One electron on the bare nuclei of CH₅FNP (SMILES NC(F)P)

The 9 nuclei of CH₅FNP are fixed by this idealized Z-matrix, in bohr and degrees:
N1
C2 N1 2.7
F3 C2 2.55 N1 109
P4 C2 3.4 N1 99 F3 −105
H5 N1 1.9 C2 107 F3 40
H6 N1 1.9 C2 107 F3 155
H7 C2 2.05 N1 116 H5 170
H8 P4 2.65 C2 97 N1 170
H9 P4 2.65 C2 97 N1 75
One nonrelativistic electron in ℝ³ has H = −½Δ − Σ Zᵢ/rᵢ in atomic units. We enclose the deepest levels of this ion, CH₅FNP⁴¹⁺.

Bounds are rounded outwards (lower ones down, upper ones up). Percentages come from the printed numbers.

Near a nucleus Z, the other 8 attract by Φ + U₁ + U₂ + …, where the multipole Uₗ has the angular mean square (Mₗrˡ)²/(2l+1), so M₁ is the field. Its 1s level should be near e = −Z²/2 − Φ. Distances are shown rounded, but all sums use them unrounded.
F3: Φ = 7/4.27 + 6/2.55 + 15/4.62 + 1/4.37 + 1/5.81 + 1/3.86 + 1/4.90 + 1/4.51 ≈ 8.321, so e ≈ −48.821. The fields, 0.92 from C2, 0.70 from P4, 0.38 from N1, 0.067 from H7 and 4 more, combine to M₁ = 1.94; M₂ = 0.467 and M₃ = 0.139.
P4: Φ = 7/4.66 + 6/3.4 + 9/4.62 + 1/4.87 + 1/4.59 + 1/4.68 + 2×1/2.65 ≈ 6.605, so e ≈ −119.105. The fields, 0.52 from C2, 0.42 from F3, 0.32 from N1, 0.14 from H8 and 4 more, combine to M₁ = 1.25; M₂ = 0.209 and M₃ = 0.064.

Cutting space into disjoint balls and their exterior, with Neumann conditions, lowers every level. For a nucleus alone in a ball of radius d, the slopes of hydrogen's regular s and p solutions at Zd give floors, in units of Z²: P (d = 1) has its first two levels above −0.501×225 and −0.126×225; F (d = 1.1) has its first two levels above −0.501×81 and −0.142×81; N (d = 0.7) has no level under −0.508×49; C (d = 0.7) has no level under −0.522×36; H (d = 0.5) has no level under −3.056. In P4's ball the others attract by at most Σ Z/(distance − 1) ≈ 7/3.66 + 6/2.4 + 9/3.62 + 1/3.87 + 1/3.59 + 1/3.68 + 2×1/1.65, which rounds up to 9.0. The exterior's potential is harmonic, so it is lowest on some ball's surface. For each ball, here are that attraction, the floors under its first two levels, and the floor under the potential on its surface.
ball | others | first | second | surface
N1 | 11.7 | −36.6 | – | −21.7
C2 | 15.9 | −34.7 | – | −24.5
F3 | 12.1 | −52.7 | −23.7 | −20.3
P4 | 9.0 | −121.8 | −37.4 | −24.0
H5 (the worst H) | 13.7 | −16.8 | – | −15.7
So at most 2 levels lie under ρ = −37.4, set by P4's second level, and the ground energy is at least −121.8, against −882 for the united atom. The balls tried give no ρ a full hartree above the 1s levels of C and N, so those aren't enclosed.

With that count, Temple's lower bound lies about σ²/(−37.4 − e) under the energy of a trial function with variance σ². A plain 1s has σ² ≈ M₁²/Z² + 9M₂²/2Z⁴ + 45M₃²/Z⁶. The factor 1 + Σ Uₗ(1/(lZ²) + r/((l+1)Z)), over l ≤ L, cancels those multipoles and gains about 9M₁²/4Z⁴ + 15M₂²/2Z⁶ + 525M₃²/8Z⁸.
F3: σ² ≈ 1.94²/81 + 0.467²/1458 + 0.139²/11810 ≈ 0.047, and with every remainder bounded it is at most 0.047, costing 0.047/11.4 = 0.0041. Polarizing gains 0.0013 + 3.1×10⁻⁶ + 2.9×10⁻⁸, and leaves σ² ≤ 0.00022, 1.5×10⁻⁵, 1.3×10⁻⁵ for L = 1, 2, 3.
P4: σ² ≈ 1.25²/225 + 0.209²/11250 + 0.064²/253125 ≈ 0.0069, and with every remainder bounded it is at most 0.0070, costing 0.0070/81.7 = 8.6×10⁻⁵. Polarizing gains 6.9×10⁻⁵ + 2.9×10⁻⁸ + 1.0×10⁻¹⁰, and leaves σ² ≤ 4.4×10⁻⁶, 5.4×10⁻⁸, 3.6×10⁻⁸ for L = 1, 2, 3.

Lehmann's method treats the 2 functions together: if (H−λ)(H−ρ) is negative on the span of m of them, m levels lie between λ and ρ. Terms between sites are bounded by Cauchy–Schwarz. This and Ritz's upper bounds take 0.2 s of interval arithmetic. The table has each level's enclosure without polarization, its widths before rounding as L grows, and the best enclosure.
level | near | L=0 | widths at L=1, 2, 3 | best | width/Φ
1 | P4 | [−119.104894, −119.104807] | 5×10⁻⁸, 6×10⁻¹⁰, 4×10⁻¹⁰ | [−119.104877068, −119.104877067] | 2×10⁻⁸%
2 | F3 | [−48.8250, −48.8208] | 2×10⁻⁵, 1×10⁻⁶, 1×10⁻⁶ | [−48.8221457, −48.8221447] | 1×10⁻⁵%

To more digits F3's e is in [−48.8208437, −48.8208436], so level 2 lies between 0.00130 and 0.00131 below it. The balls' −121.8 was 2.3% too low.